Bose–Bose mixture on the diamond lattice at filling 1/2 + 1/4

Each site of the infinite diamond lattice holds any number of bosons a and b, with n = n_a + n_b. A site has 4 neighbours.
H = −Σ_⟨ij⟩ K_ij + Σ u_i, with K_ij = a_i†a_j + b_i†b_j + h.c. and u = 8n_a(n_a − 1) + 8n_b(n_b − 1) + 8n_a n_b.
Bound e, the lowest energy per site at mean density ⟨n_a⟩ = 1/2 and ⟨n_b⟩ = 1/4.

Bounds and percentage ranges are rounded outwards (lower ends down, upper ends up). Gaps and other percentages come from the printed numbers.

Anderson's bound writes H as a sum of overlapping cluster Hamiltonians h, each at least its lowest level. A chemical potential handles the density: replacing u by v = u + 0.94n_b shifts e by 0.235. Each h conserves N = Σ n, so small N can be diagonalized (levels at or near the minimum are rounded down, to certified floors). For the tail of large N, h is bounded by a sum of one-site floors, since ±K_ij ≤ n_i + n_j, and minimizing over the composition gives u ≥ 6n² − 8n. Of the coefficients of n_a and n_b, the lower is used for n.
A bond has h = −K₁₂ + ¼(v₁ + v₂). On |a, b⟩, |ab, 0⟩ (symmetrized) it is [0.235, −2; −2, 2.235]. For N = 0…3 the lowest levels, with their (N_a, N_b), are 0, −1 (1, 0), −1.0011 (1, 1), 0.314 (2, 1). For whole n the floor is 1.5n² − 3n ≥ 2n − 4 on each end, so h ≥ 2N − 8, which is at least 0 from N = 4 on. So e ≥ −0.235 + 2 × (−1.0011) ≥ −2.238.

For the star of bonds around a site, let h be 0.56u − 0.25n_a + 0.01n_b at the centre, plus the mean of 0.44u + 0.1n_a + 0.25n_b − 2K over its 4 neighbours. For N = 0…9 the lowest levels, with their (N_a, N_b), are 0, −1.122 (1, 0), −1.547 (1, 1), −1.781 (2, 1), −1.7823 (2, 2), −1.581 (3, 2), −1.041 (3, 3), −0.272 (4, 3), 0.705 (4, 4), 2.029 (5, 4). For whole n the floor is 3.36n² − 6.73n ≥ 1.9n − 5.27 on the centre and 0.66n² − 1.355n ≥ 1.9n − 3.87 on each of 4 tips, so h ≥ 1.9N − 20.75, which is at least −1.75 from N = 10 on. The stars add up to H with u replaced by u − 0.15n_a + 0.26n_b, so e ≥ 0.01 − 1.7823 ≥ −1.773.

Trial states bound e from above. The best Gutzwiller product of one-site states that was found has probabilities P(0), P(1), … ≈ 0.316, 0.619, 0.064, 0.001, <0.001, … with |⟨a⟩| = 0.58 and |⟨b⟩| = 0.43. From its unrounded amplitudes, on-site energy 0.699 and hopping −2.117 give e ≤ −1.418. Products of clusters of 2 sites, holding 1/4 of the bonds, give −1.443. Those of 3 sites, holding 1/3 of the bonds, give −1.452.

In the table, a cluster's bonds first have equal weights within a class, each with its share of its ends. Then each u, n_a, n_b and bond gets its own weight. The chemical potential is optimized for every entry. Sectors up to the listed N are certified one by one, on symmetric states, which hold the lowest level by Perron–Frobenius. Gaps from the reweighted bounds to −1.452 are relative to T = 2.13, the size of the hopping energy in the cluster product.
clusters | sites | N ≤ | states in the largest sector | e ≥ (equal) | e ≥ (reweighted) | gap | seconds
bonds | 2 | 18 | 50 | −2.237 | −2.237 | 37% | 0.5
pairs of adjacent bonds | 3 | 7 | 78 | −1.983 | −1.979 | 25% | 0.3
stars | 5 | 10 | 983 | −1.778 | −1.772 | 15% | 2
hexagons | 6 | 12 | 18047 | −1.797 | −1.797 | 16% | 6

Once averaged over the lattice's symmetries, a state has the same ⟨n⟩, ⟨u⟩ and ⟨K⟩ throughout each class, and reweighting exploits that. The optimum of the equally weighted stars has these uncertified averages:
part | averages | its best share of the class's u or K
α: 1 site of degree 4 | ⟨n⟩ = 0.73, ⟨u⟩ = 0.623 | 0.56
β: 4 sites of degree 1 | ⟨n⟩ = 0.77, ⟨u⟩ = 0.562 | 0.44
4 bonds α–β | ⟨K⟩ = 1.19 | 1.00
After reweighting, ⟨u⟩ = 0.599 on sites and ⟨K⟩ = 1.19 on bonds. Leaving the weights of n or of u unoptimized gives −1.777 or −1.776. With all weights free, also making equivalent sites agree on every P(n) up to n = 4 adds nothing visible. At the reweighted optimum (−1.772) the 5-site cluster has N = 3 and 4 with weights 0.25 and 0.75, and P(n) ≈ 0.311, 0.628, 0.060, 0.001, <0.001, … on a site of degree 4, against 0.315, 0.622, 0.062, 0.001, <0.001, … in the cluster product. Thus −1.772 ≤ e ≤ −1.452, and the Gutzwiller bound is too high by 1.5% to 17% of T.

With the hopping scaled by s, using reweighted stars:
s | e ≥ | Gutzwiller e ≤
1/4 | −0.297 | −0.217
1/2 | −0.706 | −0.518
3/4 | −1.205 | −0.923
5/4 | −2.385 | −1.973
3/2 | −3.028 | −2.570
2 | −4.372 | −3.842
As e is concave in s, the true hopping energy at s = 1 is at least (−4.372 + 1.452)/1 = −2.92 and at most (−1.452 + 0.297)/0.75 = −1.54.